Testing second-order perturbation theory for a quadratic-plus-quartic potential in three dimensions

(a) A particle in three dimensions has H = −∇² + V with V = r⁴/10 + 9r²/10 (ħ²/2m = 1). E₀ is its lowest energy with angular momentum ℓ = 1. Let C be the energy through second order in P = r⁴/10 − r²/10. First order is too high and the second-order term is negative, which suggests E₀ ≥ C. Prove or refute this.
(b) As in (a), with ℓ = 3.

Bounds are rounded outwards (lower ones down, upper ones up), and in the proof C is rounded towards E₀. Gaps and percentages come from the rounded numbers as printed.

(a) Writing ψ = rYf(r), with Y a spherical harmonic, makes f a radial function in 5 dimensions, with ∇²f = f″ + 4f′/r and weight r⁴.

Without P the state is φ = e^(−r²/2), at energy 5. Averaging over the normalized φ², ⟨rⁿ⁺²⟩/⟨rⁿ⟩ = (n + 5)/2, so ⟨r²⟩ = 5/2, ⟨r⁴⟩ = 35/4, ⟨r⁶⟩ = 315/8 and ⟨r⁸⟩ = 3465/16. Then the first order is ⟨r⁴/10 − r²/10⟩ = 7/8 − 1/4 = 5/8. The correction gφ solves −∇²g + 2rg′ = −r⁴/10 + r²/10 + 5/8, and matching powers gives g = −r⁴/80 − r²/16. The second order is
  ⟨g(P − 5/8)⟩ = ⟨−r⁸/800 − r⁶/200 + 9r⁴/640 + 5r²/128⟩ = −693/2560 − 63/320 + 63/512 + 25/256 = −79/320
so C = 5 + 5/8 − 79/320 = 1721/320 < 5.37813.

For real W(r), integrating ‖f′ + Wf‖² by parts gives H = A†A + U, with A = d/dr + W and U = V + div W − W², where div W = W′ + 4W/r (it is enough to treat f that vanish near r = 0). As A†A ≥ 0, E₀ ≥ inf U, and a number lies under U if the difference can be written with no negative term. With W = kr² + br + a, U = (1/10 − k²)r⁴ − 2bkr³ + (−2ak − b² + 9/10)r² + (6k − 2ab)r + 5b − a² + 4a/r, and inf U is largest near a = 0.0944, b = 0.889 and k = 0.156. For W = 3r²/20 + 9r/10 + 7/80,
  div W = 9r/10 + 9/2 + 7/(20r) and W² = 9r⁴/400 + 27r³/100 + 669r²/800 + 63r/400 + 49/6400
  U = 31r⁴/400 − 27r³/100 + 51r²/800 + 297r/400 + 28751/6400 + 7/(20r)
  r(U − 136/25) = 31r⁵/400 − 27r⁴/100 + 51r³/800 + 297r²/400 − 1213r/1280 + 7/20 = (r − 5/3)²[(r − 1)²(31r/400 + 97/1200) + (1/16)(r − 17/20)² + 1/96000] + 383r²/27000 + 221r/172800 ≥ 0
so E₀ ≥ 136/25 = 5.44. That exceeds C, so the claim is true here.

Upper bound. The mean energy of any trial state is at least E₀. The state f = e^(−ar²/2) has ⟨rⁿ⁺²⟩/⟨rⁿ⟩ = (n + 5)/(2a), and kinetic energy 5a/2. So ⟨H⟩ = 5a/2 + 7/(8a²) + 9/(4a), which has a minimum near a = 1.21, and a = 5/4 gives E₀ ≤ 25/8 + 14/25 + 9/5 = 1097/200 = 5.485.

A more flexible state does better. Take f = (1 + 6r²/25)φ with φ = e^(−3r²/4), so that f′/φ = −9r³/25 − 51r/50. Averaging over the normalized φ², ⟨rⁿ⁺²⟩/⟨rⁿ⟩ = (n + 5)/3, so ⟨r²⟩ = 5/3, ⟨r⁴⟩ = 35/9, ⟨r⁶⟩ = 35/3 and ⟨r⁸⟩ = 385/9. Then
  norm = ⟨36r⁴/625 + 12r²/25 + 1⟩ = 28/125 + 4/5 + 1 = 253/125
  kinetic = ⟨81r⁶/625 + 459r⁴/625 + 2601r²/2500⟩ = 189/125 + 357/125 + 867/500 = 3051/500
  potential = ⟨18r⁸/3125 + 312r⁶/3125 + 133r⁴/250 + 9r²/10⟩ = 154/625 + 728/625 + 931/450 + 3/2 = 28013/5625
and E₀ ≤ (3051/500 + 28013/5625)/(253/125) < 5.47535.

So 5.44000 ≤ E₀ ≤ 5.47535, a gap of 0.65% of the height above the bottom of the well. Numerically (uncertified) E₀ ≈ 5.474888. On the same scale the lower bound misses it by 0.64%, and the upper bounds 5.48500 and 5.47535 by 0.18% and 0.0084%. C = 5.378125 lies below the numerical E₀ by 1.8% of that scale.

(b) Writing ψ = r³Yf(r), with Y a spherical harmonic, makes f a radial function in 9 dimensions, with ∇²f = f″ + 8f′/r and weight r⁸.

Without P the state is φ = e^(−r²/2), at energy 9. Averaging over the normalized φ², ⟨rⁿ⁺²⟩/⟨rⁿ⟩ = (n + 9)/2, so ⟨r²⟩ = 9/2, ⟨r⁴⟩ = 99/4, ⟨r⁶⟩ = 1287/8 and ⟨r⁸⟩ = 19305/16. Then the first order is ⟨r⁴/10 − r²/10⟩ = 99/40 − 9/20 = 81/40. The correction gφ solves −∇²g + 2rg′ = −r⁴/10 + r²/10 + 81/40, and matching powers gives g = −r⁴/80 − 9r²/80. The second order is
  ⟨g(P − 81/40)⟩ = ⟨−r⁸/800 − r⁶/100 + 117r⁴/3200 + 729r²/3200⟩ = −3861/2560 − 1287/800 + 11583/12800 + 6561/6400 = −1899/1600
so C = 9 + 81/40 − 1899/1600 = 15741/1600 < 9.8382.

For real W(r), integrating ‖f′ + Wf‖² by parts gives H = A†A + U, with A = d/dr + W and U = V + div W − W², where div W = W′ + 8W/r (it is enough to treat f that vanish near r = 0). With W = ar, U = r⁴/10 + (9/10 − a²)r² + 9a, and inf U is largest near a = 1.27. For W = 4r/3,
  div W = 12 and W² = 16r²/9
  U = r⁴/10 − 79r²/90 + 12
  U − 151/15 = r⁴/10 − 79r²/90 + 29/15 = (1/10)(r² − 79/18)² + 23/3240 ≥ 0
so E₀ ≥ 151/15 > 10.0666. That exceeds C, so the claim is true here.

Upper bound. The state f = e^(−ar²/2) has ⟨rⁿ⁺²⟩/⟨rⁿ⟩ = (n + 9)/(2a), and kinetic energy 9a/2. So ⟨H⟩ = 9a/2 + 99/(40a²) + 81/(20a), which has a minimum near a = 1.32, and a = 4/3 gives E₀ ≤ 6 + 891/640 + 243/80 = 1335/128 < 10.4297.

A more flexible state does better. Take f = (1 + r²/6)φ with φ = e^(−3r²/4), so that f′/φ = −r³/4 − 7r/6. Averaging over the normalized φ², ⟨rⁿ⁺²⟩/⟨rⁿ⟩ = (n + 9)/3, so ⟨r²⟩ = 3, ⟨r⁴⟩ = 11, ⟨r⁶⟩ = 143/3 and ⟨r⁸⟩ = 715/3. Then
  norm = ⟨r⁴/36 + r²/3 + 1⟩ = 11/36 + 1 + 1 = 83/36
  kinetic = ⟨r⁶/16 + 7r⁴/12 + 49r²/36⟩ = 143/48 + 77/12 + 49/12 = 647/48
  potential = ⟨r⁸/360 + 7r⁶/120 + 2r⁴/5 + 9r²/10⟩ = 143/216 + 1001/360 + 22/5 + 27/10 = 5693/540
and E₀ ≤ (647/48 + 5693/540)/(83/36) = 51887/4980 < 10.4191.

So 10.0666 ≤ E₀ ≤ 10.4191, a gap of 3.4% of the height above the bottom of the well. Numerically (uncertified) E₀ ≈ 10.41510. On the same scale the lower bound misses it by 3.3%, and the upper bounds 10.4297 and 10.4191 by 0.14% and 0.038%. C ≈ 9.83813 lies below the numerical E₀ by 5.5% of that scale.